Casimir bounds for Fe₁₀ as a 10-site fragment of the face-centred cubic lattice

Sites 1, 2, 3, 8, 9 are Fe²⁺ (s = 2); sites 4, 5, 6, 7, 10 are Fe³⁺ (s = 5/2). H = Σ J Sᵢ·Sⱼ over 18 bonds (model values, cm⁻¹):
J = 20 on 4–5, 4–7, 5–6, 5–7, 7–10
J = 10 on 1–3, 1–4, 1–5, 2–5, 2–6, 3–4, 3–7, 5–8, 6–8, 7–8, 7–9, 8–10, 9–10
Bound E₀, the lowest of its 2.4×10⁷ energies, by splitting H into solvable pieces.

Bounds, including those in the coupled state's steps, are rounded outwards (lower ones down, upper ones up). Gaps, the slack and its shares come from the printed numbers.

If H is a sum of pieces, E₀ is at least the sum of their lowest eigenvalues. S(A) sums the spins on the sites A, so S(A)² = Σ s(s+1) + 2Σ Sᵢ·Sⱼ. Two such spins of sizes a and b, coupled to c (written a ⊗ b → c), have S(A)·S(B) = [c(c+1) − a(a+1) − b(b+1)]/2. Images are under (1 3)(2 9)(5 7)(6 10).

Minimizing each bond, E₀ ≥ −10×2×(2 + 1) − 12×10×2×(5/2 + 1) − 5×20×(5/2)×(5/2 + 1) = −1775. That would need S₅·S(1,2,4,6,7,8) = −3×7 − 3×8.75 = −47.25, below its minimum −36.25.

A star is a site with some of its neighbours. A linear program shares the couplings among stars:
  10 S₅·S(1,2,4,6,7,8) ≥ −10×(5/2)×(27/2 + 1) = −362.5; likewise S₇·S(3,4,5,8,9,10)
  5 S₄·S(1,5,7) ≥ −5×(5/2)×(7 + 1) = −100; likewise S₄·S(3,5,7)
  10 S₆·S(2,5,8) ≥ −10×(5/2)×(13/2 + 1) = −187.5; likewise S₁₀·S(7,8,9)
  5 S₁·S(3,4) ≥ −5×2×(9/2 + 1) = −55; likewise S₃·S(1,4)
Pairs in several pieces get their full J: 2×5 = 10 on 1–3, 1–4; 10 + 2×5 = 20 on 4–5; 2×10 = 20 on 5–6, 5–7 (and pairs equivalent by symmetry). So E₀ ≥ −2×362.5 − 2×100 − 2×187.5 − 2×55 = −1410. No weights do better: ⟨Sᵢ·Sⱼ⟩ = −6 on 1–3, 6–8, 8–10; −5 on 1–4, 1–5, 2–5, 3–4, 3–7, 5–8, 7–8, 7–9; −6.5 on 2–6, 9–10; −7.5 on 4–5, 4–7, 5–7; −6.25 on 5–6, 7–10 obeys all such inequalities at this energy. But it makes S(4,5,7)² = 26.25 + 2×(−3×7.5) = −18.75, below its minimum 0.75.

Adding triangles:
  2.5 S₁·S(3,5) ≥ −2.5×2×(9/2 + 1) = −27.5; likewise S₃·S(1,7)
  2.5 S(1,3,4)² ≥ 2.5×(1/2)×(3/2) = 1.875
  2.5 S(1,4,5)² ≥ 0; likewise S(3,4,7)²
  5 S(2,5,6)² ≥ 0; likewise S(7,9,10)²
  7.5 S(4,5,7)² ≥ 7.5×(1/2)×(3/2) = 5.625
  2.5 S₅·S(1,7) ≥ −2.5×(5/2)×(9/2 + 1) = −34.375; likewise S₇·S(3,5)
  5 S(5,6,8)² ≥ 0; likewise S(7,8,10)²
Pairs in several pieces get their full J: 5 + 2×2.5 = 10 on 1–3, 1–5; 2×5 = 10 on 1–4; 15 + 5 = 20 on 4–5; 2×10 = 20 on 5–6; 15 + 2×2.5 = 20 on 5–7 (and pairs equivalent by symmetry). Subtract the squares' s(s+1) terms, 30×6 + 75×8.75 = 836.25. So E₀ ≥ −2×27.5 + 1.875 + 5.625 − 2×34.375 − 836.25 = −952.5. Bicliques such as S(1,7)·S(3,4,5) gain nothing.

S(A)², S(B)² and S(A)·S(B) commute, so mixed pieces are solvable too, bonded or not:
  5 S(1,3,4,5,7)² ≥ 5×(1/2)×(3/2) = 3.75
  10 S(2,8)·S(5,6) + 10 S(5,6)² is least at 4 ⊗ 2 → 2: 10×(−10) + 10×6 = −40 [2 images]
  5 S(4,5,7)² ≥ 5×(1/2)×(3/2) = 3.75
  −10 S₁·S₇ ≥ −10×2×(5/2) = −50; likewise S₃·S₅
Pairs in several pieces get their full J: 10 − 10 = 0 on 1–7; 2×10 = 20 on 4–5, 5–7 (and pairs equivalent by symmetry). Subtract the squares' s(s+1) terms, 10×6 + 70×8.75 = 672.5. So E₀ ≥ 3.75 − 2×40 + 3.75 − 2×50 − 672.5 = −845.

Any state's mean energy bounds E₀ from above. A collinear state with 3, 5, 10 down frustrates 1–4, 2–6, 4–7, 6–8, 7–8, 7–9 and gives −4×125 − 7×50 − 40 + 5×50 + 125 = −515. In a coupled state Sᵢ acts as gᵢS(A) (projection theorem), with g = 1 at first. Joining A to B adds the energy K times the product S(A)·S(B), where K = Σ J gᵢgⱼ over the bonds between them:
  Align S(1,6,7) to 7: g = 2/7 for s = 2 and 5/14 for s = 5/2.
  Align S(2,4,8,9) to 17/2: g = 4/17 for s = 2 and 5/17 for s = 5/2.
  Align S(3,5,10) to 7: g = 2/7 for s = 2 and 5/14 for s = 5/2.
  S(1,6,7) with S(3,5,10), 7 ⊗ 7 → 5: product (30 − 56 − 56)/2 = −41, K = 10×(2/7)×(2/7) + 2×10×(2/7)×(5/14) + 3×20×(5/14)×(5/14) = 515/49, energy −21115/49; g scales by 1/2 and 1/2.
  S(1,3,5,6,7,10) with S(2,4,8,9), 5 ⊗ 17/2 → 7/2: product (15.75 − 30 − 80.75)/2 = −47.5, K = 2×10×(1/7)×(5/17) + 8×10×(5/28)×(4/17) + 2×20×(5/28)×(5/17) = 750/119, energy < −299.369.
So E₀ ≤ −21115/49 − 299.369 < −730.28, with S = 7/2.

method | certified E₀ | relative gap to −763.57
18 bonds | ≥ −1775.00 | 132%
+ 154 stars | ≥ −1410.00 | 85%
+ 9 triangles | ≥ −952.50 | 25%
+ 12 bicliques | ≥ −952.50 | 25%
6 pieces as above | ≥ −845.00 | 11%
best mixed pieces found (1 s) | ≥ −827.41 | 8.4%
SDP, ⟨O†O⟩ ≥ 0 for O linear in the spins (25 moments, <0.1 s) | ≥ −932.18 | 22%
SDP, O quadratic (560 moments, 0.4 s) | ≥ −778.84 | 2.0%
collinear | ≤ −515.00 | 33%
coupled | ≤ −730.28 | 4.4%
matrix-product state (80 multiplets kept, S = 7/2, 5 s) | ≤ −763.57 | 0

Uncertified ⟨Sᵢ·Sⱼ⟩, averaged over images, in the matrix-product state (coupled state in brackets): −4.46 (−3.35) on 1–3, −1.55 (−2.00) on 1–4, −4.17 (−4.18) on 1–5, −1.34 (−2.00) on 2–5, −3.23 (−2.00) on 2–6, −3.09 (−2.49) on 4–5, −5.27 (−5.23) on 5–6, −4.57 (−5.23) on 5–7, −1.46 (−2.00) on 5–8, −2.91 (−2.00) on 6–8. The last split's slack, −763.57 + 845 = 81.43, divides among its pieces by how far their means in that state (from unrounded correlations) exceed their minima:
piece | mean | minimum | share with images
10 S(2,8)·S(5,6) + 10 S(5,6)² | −19.8 | −40 | 50%
5 S(4,5,7)² | 23.8 | 3.75 | 25%
5 S(1,3,4,5,7)² | 20 | 3.75 | 20%
−10 S₁·S₇ | −47.6 | −50 | 6%
Rounding makes the shares total 101%.